A particle in a floor plan of 14 rectangles

· A B C ·
· D E F ·
G H I J K
L M N · ·

The columns are 1, 4, 4, 1 and 1 wide, and the rows, from the top, 3, 1, 2 and 4 high. Bound the lowest eigenvalue λ of the continuum −∇² in the lettered region, with ψ = 0 on its walls. Then bound the probabilities of some well-occupied rectangles.

Bounds, including those on probabilities, are rounded outwards (lower ones down, upper ones up). Gaps and the probabilities' ranges come from the printed bounds.

Enlarging the region lowers λ, so the enclosing 11×10 box gives λ ≥ π²(1/121 + 1/100) ≥ 0.1802. Rounding it into a disc of the same area 94 also lowers it (Faber–Krahn), so λ ≥ 2.4048²π/94 ≥ 0.1932. Along a wall-to-wall chord of length ℓ, the kinetic energy is at least π²/ℓ² per unit probability. Summed over the axis-parallel chords through a point, 1/ℓ² is 1/121 + 1/100 = 221/12100 in H and I; 1/100 + 1/81 = 181/8100 in A, B, D, E, M and N; 1/121 + 1/36 = 157/4356 in G and J; 1/81 + 1/36 = 13/324 in C, F and L; 1/121 + 1/4 = 125/484 in K. So λ ≥ 221π²/12100 ≥ 0.1802.

The inscribed 8×10 rectangle ABDEHIMN gives λ ≤ 41π²/1600 ≤ 0.2530. A better trial state mixes the normalized ground states of three rectangles, each extended by zero: u₁ on ABDEHIMN (8×10, level 0.2530), u₂ on ABCDEFHIJ (9×6, level 0.3961) and u₃ on GHILMN (9×6, level 0.3961). Where they overlap, (∫uᵢuⱼ, ∫∇uᵢ·∇uⱼ) is (0.716, 0.159) for u₁u₂ and u₁u₃; (0.102, −0.104) for u₂u₃. These are rounded to the safe side, and ψ = 2u₁ + u₂ + u₃ has ∫ψ² ≥ 11.932 and ∫|∇ψ|² ≤ 2.8682, so λ ≤ 0.2404.

Hersch's method gives each shared edge its own number p, and adds p∫ψ² over that edge to the energy on one side and −p∫ψ² on the other, which changes nothing in total. Each rectangle then separates into intervals with these Robin coefficients at their ends (∞ at walls), and λ is at least the lowest rectangle's level. The table gives each interval's two coefficients and its ground state, with rounded constants and coordinates measured within the rectangle, and adds up the exact levels, each rounded down.

rectangle | x ends: ground state | y ends: ground state | level ≥
A | (∞, −0.033): sin(0.370x) | (−0.253, ∞): sin(0.277(3−y)) | 0.1372 + 0.0765 = 0.2137
B | (0.033, 0.954): sin(0.333(4−x) + 0.34) | (−0.224, ∞): sin(0.320(3−y)) | 0.1111 + 0.1024 = 0.2135
C | (−0.954, ∞): sin(0.370(1−x)) | (−0.251, ∞): sin(0.280(3−y)) | 0.1367 + 0.0783 = 0.2150
D | (∞, −0.001): sin(0.392x) | (−0.152, 0.253): cos(0.246y + 0.55) | 0.1537 + 0.0604 = 0.2141
E | (0.001, 0.811): sin(0.304(4−x) + 0.36) | (−0.079, 0.224): cos(0.348y + 0.22) | 0.0923 + 0.1213 = 0.2136
F | (−0.811, ∞): sin(0.739(1−x)) | (−0.448, 0.251): cosh(0.575(1−y) + 0.47) | 0.5460 − 0.3307 = 0.2153
G | (∞, −1.18): sinh(0.748x) | (0.17, ∞): sin(0.881(2−y)) | −0.5599 + 0.7756 = 0.2157
H | (1.18, −0.003): sin(0.323x + 0.27) | (0.077, 0.152): cos(0.330y − 0.23) | 0.1046 + 0.1090 = 0.2136
I | (0.003, 0.98): sin(0.317(4−x) + 0.31) | (0.16, 0.079): cos(0.337y − 0.44) | 0.1004 + 0.1134 = 0.2138
J | (−0.98, 1.658): sinh(0.883(1−x) + 0.59) | (∞, 0.448): sin(0.997y) | −0.7793 + 0.9932 = 0.2139
K | (−1.658, ∞): sinh(1.50(1−x)) | (∞, ∞): sin(πy/2) | −2.2532 + 2.4674 = 0.2142
L | (∞, −0.947): sin(0.397x) | (∞, −0.17): sin(0.237y) | 0.1573 + 0.0563 = 0.2136
M | (0.947, 0.007): sin(0.317x + 0.32) | (∞, −0.077): sin(0.336y) | 0.1007 + 0.1132 = 0.2139
N | (−0.007, ∞): sin(0.388(4−x)) | (∞, −0.16): sin(0.251y) | 0.1506 + 0.0628 = 0.2134

Hence λ ≥ 0.2134, set by N. Subdividing tightens this. Each row below uses the optimal p on its grid for the lower bound, and Rayleigh–Ritz with piecewise biquadratic functions for the upper one. Graded parts grow as 1:3:5:… from both ends.

parts per side | numbers p | functions | lower | upper | gap/upper | time
1 | 19 | 39 | 0.2137 | 0.2214 | 3.5% | 9 ms
2 equal | 94 | 189 | 0.2160 | 0.2200 | 1.8% | 30 ms
4 equal | 412 | 825 | 0.2176 | 0.2196 | 0.91% | 60 ms
8 equal | 1720 | 3441 | 0.21852 | 0.21940 | 0.40% | 0.2 s
8 graded | 1720 | 3441 | 0.21888 | 0.21932 | 0.20% | 0.2 s
16 graded | 7024 | 14049 | 0.21917 | 0.21930 | 0.059% | 1.2 s

The certificate's 0.2134 closes 77% of the gap between Faber–Krahn's 0.1932 and the upper bound 0.21930.

Add a potential ±v where the ground state has probability P. As a trial state it gives λ(±v) ≤ λ ± vP, so with λ ≤ 0.21930, Hersch's lower bounds on λ(+v) and λ(−v) confine P.

place | v | λ(+v) ≥ | λ(−v) ≥ | proved range of P | best trial state
I | 0.05 | 0.22852 | 0.20889 | 18.4% to 20.9% | 19.6%
H | 0.05 | 0.22831 | 0.20911 | 18.0% to 20.4% | 19.2%
M | 0.02 | 0.22231 | 0.21566 | 15.0% to 18.2% | 16.6%
N | 0.05 | 0.22540 | 0.21191 | 12.2% to 14.8% | 13.4%